Which solvable potential comes closest to a charge screened by an exponential cloud?

In the continuum in three dimensions, H = −½∇² + V(r) in atomic units, with V(r) = −(1/r + 0.02)e^(−0.04r). With n radial nodes, bound the levels (n = 1, ℓ = 2), (n = 2, ℓ = 1), (n = 0, ℓ = 4) and (n = 3, ℓ = 0) by pointwise comparison with solvable potentials. Errors, in brackets, are relative to the binding energy.

Bounds are rounded outwards (lower ones down, upper ones up); bounds on U − W may have an extra margin. Errors and the gap come from the printed numbers.

Let U be V plus the centrifugal term. If U − W ≥ c everywhere, min–max puts each level above c plus W's level, and U − W ≤ c puts it below. Each c is proved in interval arithmetic, for rounded parameters. Only some of the forms tried are listed. On each side the last is the best, leaving aside any that barely improves on a simpler one. Errors are measured from the middle of the node count's interval.

For n = 1, ℓ = 2, U = −(1/r + 0.02)e^(−0.04r) + 3/r², and a validated node count gives −0.0129636 < E < −0.0129635.
- The Eckart form, W = ½[s(s − 1)α²/sinh²(αr) − bα coth(αr)], has the level ½[−b²/(2n + 2s)² − α²(n + s)²] if b > 2α(n + s)². With α = 0.023, s = 3 and b = 2.03: W = 0.001587/sinh²(0.023r) − 0.023345 coth(0.023r) and U − W ≥ 0.023281, tightest at r ≈ 14. Adding ½[−(2.03/8)² − 0.092²] ≈ −0.036427 gives E ≥ −0.01315 (1.4%).
- The Coulomb form, W = ½[s(s − 1)/r² − b/r], has the level ½[−b²/(2n + 2s)²]. With s = 3 and b = 1.94: W = 3/r² − 0.97/r and U − W ≤ 0.017127, tightest at r ≈ 17. Adding ½[−(1.94/8)²] ≈ −0.029403 gives E ≤ −0.01227 (5.4%).
- Eckart, with α = 0.021, s = 3.01 and b = 2.02: W = 0.00133404705/sinh²(0.021r) − 0.02121 coth(0.021r) and U − W ≤ 0.022356, tightest at r ≈ 23. Adding ½[−(2.02/8.02)² − 0.08421²] ≈ −0.03526499 gives E ≤ −0.012908 (0.43%).
- From above, the search found no gain from moving s away from 3 in the Coulomb form.
The gap is 1.9%. This is how far the two best curves lie from U:
r | 4.8 | 14 | 22 | 30 | 39
probability inside r | 2% | 15% | 47% | 85% | 98%
Eckart, below | 0.001118 | 0.000001 | 0.000081 | 0.000177 | 0.000240
Eckart, above | 0.000316 | 0.000062 | 0.000001 | 0.000029 | 0.000128

For n = 2, ℓ = 1, U = −(1/r + 0.02)e^(−0.04r) + 1/r², and a validated node count gives −0.013216 < E < −0.013215.
- Eckart, with α = 0.023, s = 2 and b = 2.04: W = 0.000529/sinh²(0.023r) − 0.02346 coth(0.023r) and U − W ≥ 0.02326, tightest at r ≈ 19. Adding ½[−(2.04/8)² − 0.092²] ≈ −0.036745 gives E ≥ −0.01349 (2.1%).
- Coulomb, with s = 2 and b = 1.94: W = 1/r² − 0.97/r and U − W ≤ 0.017127, tightest at r ≈ 17. Adding ½[−(1.94/8)²] ≈ −0.029403 gives E ≤ −0.01227 (7.2%).
- Eckart, with α = 0.02, s = 2 and b = 2: W = 0.0004/sinh²(0.02r) − 0.02 coth(0.02r) and U − W ≤ 0.0214751, tightest at r ≈ 24. Adding ½[−(2/8)² − 0.08²] ≈ −0.034450 gives E ≤ −0.01297 (1.9%).

For n = 0, ℓ = 4, U = −(1/r + 0.02)e^(−0.04r) + 10/r², and a validated node count gives −0.00266266 < E < −0.00266265.
- Eckart, with α = 0.028, s = 5 and b = 2.15: W = 0.00784/sinh²(0.028r) − 0.0301 coth(0.028r) and U − W ≥ 0.030095, tightest at r ≈ 27 and ∞. Adding ½[−(2.15/10)² − 0.14²] ≈ −0.032913 gives E ≥ −0.00282 (5.9%).
- The Pöschl–Teller form, W = ½[α²s(s − 1)/sinh²(αr) − α²b(b + 1) sech²(αr)], has the level ½[−α²(b − s − 2n)²] if b > s + 2n. With α = 0.042, s = 3.28 and b = 4.87: W = 0.0065959488/sinh²(0.042r) − 0.0252136458 sech²(0.042r) and U − W ≥ −0.000563, tightest at r ≈ 18 and 37. Adding ½[−(0.042·1.59)²] ≈ −0.002230 gives E ≥ −0.00280 (5.2%).
- Pöschl–Teller, with α = 0.046, s = 5 and b = 6.47: W = 0.02116/sinh²(0.046r) − 0.0511340922 sech²(0.046r) and U − W ≤ 0.000481, tightest at r ≈ 27 and 110. Adding ½[−(0.046·1.47)²] ≈ −0.002286 gives E ≤ −0.00180 (32%).
- Coulomb, with s = 5 and b = 1.8: W = 10/r² − 0.9/r and U − W ≤ 0.013966, tightest at r ≈ 28. Adding ½[−(1.8/10)²] ≈ −0.016200 gives E ≤ −0.00223 (16%).
- Eckart, with α = 0.025, s = 5.09 and b = 2.15: W = 0.00650565625/sinh²(0.025r) − 0.026875 coth(0.025r) and U − W ≤ 0.02774516, tightest at r ≈ 19. Adding ½[−(2.15/10.18)² − 0.12725²] ≈ −0.03039867 gives E ≤ −0.0026535 (0.34%).

For n = 3, ℓ = 0, U = −(1/r + 0.02)e^(−0.04r), and a validated node count gives −0.0133375 < E < −0.0133374.
- Eckart, with α = 0.022, s = 1 and b = 2.02: W = −0.02222 coth(0.022r) and U − W ≥ 0.022171, tightest at r ≈ 12. Adding ½[−(2.02/8)² − 0.088²] ≈ −0.035750 gives E ≥ −0.01358 (1.8%).
- Coulomb, with s = 1 and b = 1.94: W = −0.97/r and U − W ≤ 0.01713, tightest at r ≈ 17. Adding ½[−(1.94/8)²] ≈ −0.02940 gives E ≤ −0.0122 (8.5%).
- Eckart, with α = 0.02, s = 1 and b = 2: W = −0.02 coth(0.02r) and U − W ≤ 0.021207, tightest at r ≈ 24. Adding ½[−(2/8)² − 0.08²] ≈ −0.0344500 gives E ≤ −0.013243 (0.71%).

By these comparisons, the step from (n = 3, ℓ = 0) up to (n = 2, ℓ = 1) is between −0.00025 and 0.00061, which leaves their order open.